BN¹¹⁺ at a bond length of 1.5, 3dσ state: a lower bound for an excited state, by cutting at its nodes

An electron moves around two fixed nuclei on the z axis: A, of charge 7, at z = −0.75, and B, of charge 5, at z = 0.75. Its distances are a from A and b from B. In atomic units, without the constant Coulomb energy between A and B,
  H = −∇²/2 + V, with V = −7/a − 5/b.
Use the prolate spheroidal coordinates λ = 2(a + b)/3 and μ = 2(a − b)/3, and let p = λ² − μ², so that λ ≥ 1, −1 ≤ μ ≤ 1 and V = 8μ/(3p) − 16λ/p. The eigenfunctions with angular momentum 0 about the axis can be taken to be a function of λ times a function of μ. E is the energy of the one with no nodes in λ and two nodes in μ, named here by its united-atom limit. Numerically, E ≈ −10.5542 (computed). The task is to prove E ≥ −10.58 without a basis set.

On functions of λ and μ, 1.125p(H + 10.58) acts as the sum of
  L = −(λ² − 1)∂²/∂λ² − 2λ∂/∂λ + 11.9025λ² − 18λ and
  M = −(1 − μ²)∂²/∂μ² + 2μ∂/∂μ + 3μ − 11.9025μ².
Let F be L's eigenvalue with no nodes, and G be M's with two nodes. If −10.58 is replaced by a higher energy, F + G falls, because p > 0, and it vanishes at E. So the claim is that F + G ≥ 0. Numerically F ≈ −1.0094 and G ≈ 1.0418, so the two lower bounds can afford to lose 0.0324 between them.

To bound an eigenvalue with n nodes, cut the range at any n points. Vanishing there is n conditions, so by the min–max principle the eigenvalue is at least the lowest of the pieces' own lowest eigenvalues, for functions that vanish at the cuts. Nothing is lost if the cuts are at the true nodes. By Barta's inequality, a piece's lowest eigenvalue is at least the infimum of w = Lφ/φ, or Mφ/φ, for any smooth φ that is positive inside it. Take φ to be exp(−S) times a factor that vanishes at the cuts, with separate coefficients in S on each piece. Each round works on one variable, and first tries moving its cuts, if any are free to move. If there are none, or that wins back too little of the loss, it adds a term instead. The terms to try are drawn at random from a short list, with some constants sized from the computed mean of λ. They are judged by the total over the pieces, since moving the cuts can share out a gain. Optimized values are only computed. The losses come from the printed numbers, as does the final percentage, which is rounded up.

λ needs no cut.
On λ ≥ 1, with φ = exp(−αλ),
  w = −α²(λ² − 1) + (2α − 18)λ + 11.9025λ².
The best choice is α ≈ 2.57, for which inf w ≈ −1.200.

First cut μ at the nodes of the united atom's spherical harmonic, μ = −0.58 and 0.58. With only μ in S, some piece has no bound (computed), so include μ² too.
On −1 ≤ μ ≤ −0.58, with φ = (−0.58 − μ) exp(−αμ − βμ²),
  w = 2β(1 − μ²) + (3 − 2α)μ − (4β + 11.9025)μ² − 2α(1 − μ²)/(−0.58 − μ) − 2μ/(−0.58 − μ) − 4βμ(1 − μ²)/(−0.58 − μ) − (1 − μ²)(α + 2βμ)².
The best choice is α ≈ −0.3992 and β ≈ −1.097, for which inf w ≈ −6.6.
On −0.58 ≤ μ ≤ 0.58, with φ = (0.58 + μ)(0.58 − μ) exp(−αμ − βμ²),
  w = 2β(1 − μ²) + (3 − 2α)μ − (4β + 11.9025)μ² − (6μ² − 2)/((0.58 + μ)(0.58 − μ)) − 4αμ(1 − μ²)/((0.58 + μ)(0.58 − μ)) − 8βμ²(1 − μ²)/((0.58 + μ)(0.58 − μ)) − (1 − μ²)(α + 2βμ)².
The best choice is α ≈ 0.204 and β ≈ −0.338, for which inf w ≈ 5.1.
On 0.58 ≤ μ ≤ 1, with φ = (μ − 0.58) exp(−αμ − βμ²),
  w = 2β(1 − μ²) + (3 − 2α)μ − (4β + 11.9025)μ² + 2α(1 − μ²)/(μ − 0.58) + 2μ/(μ − 0.58) + 4βμ(1 − μ²)/(μ − 0.58) − (1 − μ²)(α + 2βμ)².
The best choice is α ≈ 0.027 and β ≈ −0.776, for which inf w ≈ −1.1.

Round 1. The bounds lose 0.19 on F and 7.6 on G, so work on G. The lowest piece is −1 ≤ μ ≤ −0.58. A piece's level rises as it shrinks, so adjust the cuts numerically, towards equal bounds. Rounded, the new cuts are at μ = −0.8134 and 0.687, and inf w on the pieces is 0.833, 0.837 and 0.835.

Round 2. The bounds lose 0.19 on F and 0.21 on G, so work on G. An attempt to move the cuts gains little. The piece whose bound is furthest below its own computed level is −0.8134 ≤ μ ≤ 0.687, where the best S is about 0.6μ − 0.9μ², for which w is 2.50, 0.84, 1.06, 1.18 and 0.88 at μ = −0.7, −0.4, −0.1, 0.3 and 0.6. Try another term in S:
  term | inf w on each piece
  ln(1 + μ²) | 0.836, 0.904, 0.845
  1/(2 − μ) | 0.836, 0.994, 0.845
  μ³ | 0.836, 1.060, 0.846
  1/(2 + μ) | 0.836, 1.051, 0.846
  μ⁶ | 0.836, 0.837, 0.845
Keep μ³, which has the highest total, so that S = αμ + βμ² + γμ³.

Round 3. The bounds lose 0.19 on F and 0.21 on G, so work on G. The lowest piece is −1 ≤ μ ≤ −0.8134. A piece's level rises as it shrinks, so adjust the cuts numerically, towards equal bounds. Rounded, the new cuts are at μ = −0.8156 and 0.6931, and inf w on the pieces is 1.009, 1.007 and 1.006.

Round 4. The bounds lose 0.19 on F and 0.036 on G, so work on F. The best S is about 2.57λ, for which w is −1.02, −1.20, −0.49, 7.43 and 48.93 at λ = 1.03, 1.21, 1.58, 2.49 and 4.29. Try another term in S:
  term | inf w
  ln(λ) | −1.0271
  λ³ | not tried, as it would send w to −∞ for large λ
  ln(2 + λ) | −1.0783
  ln(1 + λ) | −1.0278
Keep ln(λ), so that S = αλ + β ln(λ).

Round 5. The bounds lose 0.018 on F and 0.036 on G, so work on G. An attempt to move the cuts gains little. The piece whose bound is furthest below its own computed level is −0.8156 ≤ μ ≤ 0.6931, where the best S is about 0.5997μ − 0.942μ² − 0.174μ³, for which w is 1.079, 1.012, 1.042, 1.036 and 3.341 at μ = −0.7, −0.4, −0.1, 0.3 and 0.6. Try another term in S:
  term | inf w on each piece
  1/(2 + μ) | 1.009, 1.018, 1.006
  μ⁴ | 1.009, 1.029, 1.006
  1/(2 − μ) | 1.009, 1.043, 1.006
  ln(2 − μ) | 1.009, 1.041, 1.006
  μ⁶ | 1.009, 1.012, 1.006
Keep 1/(2 − μ), which has the highest total, so that S = αμ + βμ² + γμ³ + δ/(2 − μ).

Round 6. The bounds lose 0.018 on F and 0.036 on G, so work on G. The lowest piece is 0.6931 ≤ μ ≤ 1. A piece's level rises as it shrinks, so adjust the cuts numerically, towards equal bounds. Rounded, the new cuts are at μ = −0.8159 and 0.6941, and inf w on the pieces is 1.0325, 1.0333 and 1.0326.

The bounds are now about −1.0271 and 1.0325, whose sum is safely positive. So it is enough to prove F ≥ −1.03 and G ≥ 1.03. On each piece, try subsets of the terms, and keep the fewest that leave room for rounding. Round their coefficients one at a time, optimizing the rest again. With these rounded coefficients, each piece's inequality is one for a polynomial on an interval, and is proved by Bernstein subdivision:
  λ ≥ 1: φ = exp(−S) with S = 3.105λ − 0.57 ln(λ) gives w ≥ −1.03
  −1 ≤ μ ≤ −0.8159: φ = (−0.8159 − μ) exp(−S) with S = 3.258μ − 6.5/(2 − μ) gives w ≥ 1.03
  −0.8159 ≤ μ ≤ 0.6941: φ = (0.6941 − μ)(0.8159 + μ) exp(−S) with S = 0.095μ − 1.18μ² − 0.253μ³ + 2.1/(2 − μ) gives w ≥ 1.03
  0.6941 ≤ μ ≤ 1: φ = (μ − 0.6941) exp(−S) with S = −0.268μ − 0.895μ² + 0.12μ³ gives w ≥ 1.03
Hence F + G ≥ 0, and E ≥ −10.58, which is within 0.25% of the computed E.